Lowest level of a hexomino with free, attractive and hard walls

· A B C
· D · ·
E F · ·

In the union of these 6 unit squares, a particle has the energy ∫|∇ψ|² + ∮αψ², so that ∂ψ/∂n + αψ = 0 on the boundary. Here α = ∞ (hard, ψ = 0) along the right of C; α = −2 along the right of DF and the left of AD; and α = 0 (free, or Neumann) on every other wall. Bound the lowest eigenvalue λ, in the continuum, and decide its sign. Where is the coarse lower bound's slack?

Bounds are rounded outwards (lower ones down, upper ones up). Gaps come from the printed numbers.

Along a straight run of squares, the energy per unit probability is at least the lowest level of an interval with the same length and end coefficients.

direction | runs | length | α at the ends | level ≥
along x | ABC | 3 | −2, ∞ | −4.00
along x | D | 1 | −2, −2 | −5.76
along x | EF | 2 | −2, 0 | −4.01
along y | ADF | 3 | 0, 0 | 0
along y | B, C, E | 1 | 0, 0 | 0

No square's two runs are cheaper than D's, so slicing gives λ ≥ −5.76.

From above, try a piecewise bilinear ψ with these corner values:

 · 20  2  1  0
 · 18  5  0  0
 0  5 18  ·  ·
 1  2 20  ·  ·

Summed over A to F, ∫|∇ψ|² = (1468 + 76 + 4 + 676 + 76 + 1468)/6 = 628 and ∫ψ² = (5284 + 178 + 4 + 4930 + 178 + 5284)/36 = 881/2. The integral of ψ² is 3046/3 where α = −2. So λ ≤ −8416/2643 ≤ −3.184.

Hersch's method gives each shared edge its own number p, and adds p∫ψ² over that edge to the energy on one side and −p∫ψ² on the other, which changes nothing in total. Each square then separates into intervals with these Robin coefficients at their ends (α at walls), and λ is at least the lowest square's level. The table gives each interval's two coefficients and its ground state, with rounded constants and coordinates measured within the square, and adds up the exact levels, each rounded down.

square | x ends: ground state | y ends: ground state | level ≥
A | (−2, 2.1): sinh(2.00(1−x) + 1.8) | (−0.6, 0): cosh(0.861(1−y)) | −4.00 − 0.75 = −4.75
B | (−2.1, 2.2): sinh(2.10(1−x) + 1.9) | (0, 0): 1 | −4.41
C | (−2.2, ∞): sinh(2.14(1−x)) | (0, 0): 1 | −4.58
D | (−2, −2): cosh(2.40x − 1.2) | (0.6, 0.6): cos(1.04y − 0.52) | −5.76 + 1.08 = −4.68
E | (0, −2.1): cosh(2.16x) | (0, 0): 1 | −4.66
F | (2.1, −2): sinh(2.00x + 1.8) | (0, −0.6): cosh(0.861y) | −4.00 − 0.75 = −4.75

Hence λ ≥ −4.75, set by A and F. Subdividing tightens this. Each row below uses the optimal p on its grid for the lower bound, and Rayleigh–Ritz with piecewise biquadratic functions for the upper one. The best trial state's kinetic energy is 3.19. Graded parts grow as 1:3:5:… from both ends.

parts per side | numbers p | functions | lower | upper | gap/kinetic energy | time
1 | 5 | 36 | −4.71 | −4.22 | 15% | 7 ms
2 equal | 34 | 120 | −4.47 | −4.31 | 5.0% | 10 ms
4 graded | 164 | 432 | −4.381 | −4.334 | 1.5% | 30 ms
8 graded | 712 | 1632 | −4.351 | −4.338 | 0.41% | 80 ms
16 graded | 2960 | 6336 | −4.3421 | −4.3390 | 0.097% | 0.3 s

The attraction pulls λ below zero, which the bilinear trial state is the first to prove.

With undivided squares, the best p makes all 6 levels equal, and their Lagrange multipliers act as probabilities. On the best trial state the 6 inequalities have a total slack of −4.3390 − (−4.71) ≈ 0.37. The shares, uncertified, are:

square | multiplier | trial probability | slack
D | 47.0% | 42.5% | 56.7%
F | 26.1% | 27.9% | 19.2%
A | 26.0% | 27.6% | 19.1%
E | 0.5% | 1.1% | 2.5%
B | 0.4% | 0.9% | 2.5%
C | <0.1% | <0.1% | <0.1%